From density inequalities to an energy bound: Se¹²⁺

Se¹²⁺ (titanium-like selenium) has 22 electrons and a fixed nucleus, with H = Σᵢ(−½∇ᵢ² − 34/rᵢ) + W (continuum, nonrelativistic, atomic units), where W sums 1/rᵢⱼ over 231 pairs. A state with density ρ has kinetic energy T ≥ K∫ρ^(5/3) with K = 2.235 (Lieb–Thirring, with Frank, Hundertmark, Jex and Nam's constant), and ⟨W⟩ ≥ D(ρ) − C∫ρ^(4/3) with C = 1.68 (Lieb–Oxford), where D is the Hartree energy. Use them to bound Se¹²⁺'s lowest energy E.

Bounds are rounded outwards (lower ones down, upper ones up). Gaps and percentages come from the printed numbers.

The Hartree–Fock determinant [Ar] 3d⁴ ⁵D gives E ≤ −2337. It has T = 2337 against K∫ρ^(5/3) = 1697, and a repulsion 75 below its Hartree energy against the allowance C∫ρ^(4/3) = 159 (ρ spherically averaged). So Lieb–Thirring gives away 640, or 27% of T, and Lieb–Oxford 84.

Without W, Lieb–Thirring gives E ≥ −1.471 × 34² × 22^(1/3) ≥ −4765, where the exact shells give −34²(2/2 + 8/8 + 12/18) ≥ −3083. To keep W, use D(ρ) ≥ ∫Vρ − D(σ), which drops D(ρ − σ) ≥ 0. Here σ is a sum of Gaussians of charges q and radii a, with the potential V = Σq erf(r/a)/r. Then E ≥ 22μ − D(σ) + ∫min[Kρ^(5/3) − Cρ^(4/3) − (34/r − V + μ)ρ], minimized over ρ at each point. With (q, a) = (0.32, 0.0074), (1.9, 0.035), (6.3, 0.11), (13.4, 0.3) and μ = −17, E ≥ −3860. That is still 777 below the bare shells.

Instead, apply Lieb–Thirring only to a share ε of T, just to tame the concave term, and keep the rest exact. As f(ρ) = εKρ^(5/3) − Cρ^(4/3) ≥ −C²ρ/(4εK), that costs about εT + 22C²/(4εK) = 2337ε + 6.95/ε, which suggests ε ≈ 0.055. The full bound is best at ε = 0.053, which leaves 22 electrons in h = −0.4735∇² − 34/r + V − C²/(0.212K), a shift of about 5.96. Then (q, a) = (1.4, 0.027), (6.7, 0.12), (5.6, 0.38), (8.2, 0.47) gives D(σ) ≤ 724.76 (the unrounded sum of self-energies near 29.0, 149, 32.9, 57.1 and cross terms near 86.1, 23.2, 27.5, 106, 128, 85.7) and, per electron, the lower bounds 1s² −484.84, 2s² −76.37, 2p⁶ −70.02, 3s² −24.09, 3p⁶ −21.99, 3d⁴ −18.43, so E ≥ −1796.38 − 724.76 ≥ −2522.

A better line under f is a tangent to its convex envelope g, taken at the local value of σ: f(ρ) ≥ g(σ) + g′(σ)(ρ − σ). For ε = 0.072, g = f above ρ = (C/(2εK))³ = 142, where the determinant has about 6.3 electrons. Now h = −0.464∇² − 34/r + V + g′(σ), with (q, a) = (0.21, 0.014), (1.3, 0.032), (6.7, 0.12), (13.9, 0.43). The tables give its terms at a few radii (adding V's parts as rounded), and then its filled levels beside the unscreened ones.

r | σ | V | g′(σ)
0.02 | 7320 | 10 + 41 + 62 + 36 = 149 | 57.6
0.05 | 1240 | 4 + 25 + 60 + 36 = 125 | 6.89
0.1 | 378 | 2 + 13 + 51 + 36 = 102 | −2.17
0.2 | 68.6 | 1.0 + 6.5 + 32.9 + 34.0 = 74.4 | −4.38
0.5 | 8.12 | 0.4 + 2.6 + 13.4 + 25.0 = 41.4 | −4.38
1 | 0.141 | 0.2 + 1.3 + 6.7 + 13.9 = 22.1 | −4.38

subshell | electrons | −34²/(1.856n²) | determinant's orbital energy | level ≥
1s | 2 | −623 | −474 | −460.50
2s | 2 | −156 | −73.5 | −73.44
2p | 6 | −156 | −67.1 | −68.13
3s | 2 | −69.2 | −20.0 | −22.13
3p | 6 | −69.2 | −17.6 | −20.22
3d | 4 | −69.2 | −14.3 | −16.83

With D(σ) ≤ 742.25 (the unrounded sum of self-energies near 1.26, 21.1, 149, 179 and cross terms near 8.82, 13.1, 7.66, 79.1, 47.3, 235) and ∫[σg′(σ) − g(σ)] ≤ 42.38, E ≥ −1709.56 − 742.25 − 42.38 ≥ −2495. Other shares, with σ refitted, give:

ε | constant shift: E ≥ | tangent: E ≥ | gain
0.02 | −2657 | −2657 | none
0.04 | −2532 | −2523 | 9
0.1 | −2585 | −2502 | 83
0.3 | −3257 | −2646 | 611

Evaluating each step in the determinant splits the gap (uncertified):

step | constant, ε = 0.053 | tangent, ε = 0.072
Lieb–Oxford | 84.0 | 84.0
Lieb–Thirring on εT | 33.9 | 46.1
replacing f by a line | 61.6 | 23.7
D(ρ − σ) | 0.3 | 0.5
the rest (orbital relaxation, mesh and rounding) | 5.2 | 3.7

The pointwise, constant and tangent bounds miss the determinant by 65%, 7.9% and 6.8% of its energy. In the last, Lieb–Oxford causes 53% of the gap. The bound −2495 closes 79% of the bare shells' gap. Onsager's smearing, which needs no share of T, gives the best bound, E ≥ −2405. The pointwise, constant and tangent bounds took 0.4, 0.7 and 3 seconds, but the constant one started from the σ of Onsager's bound, which took 2.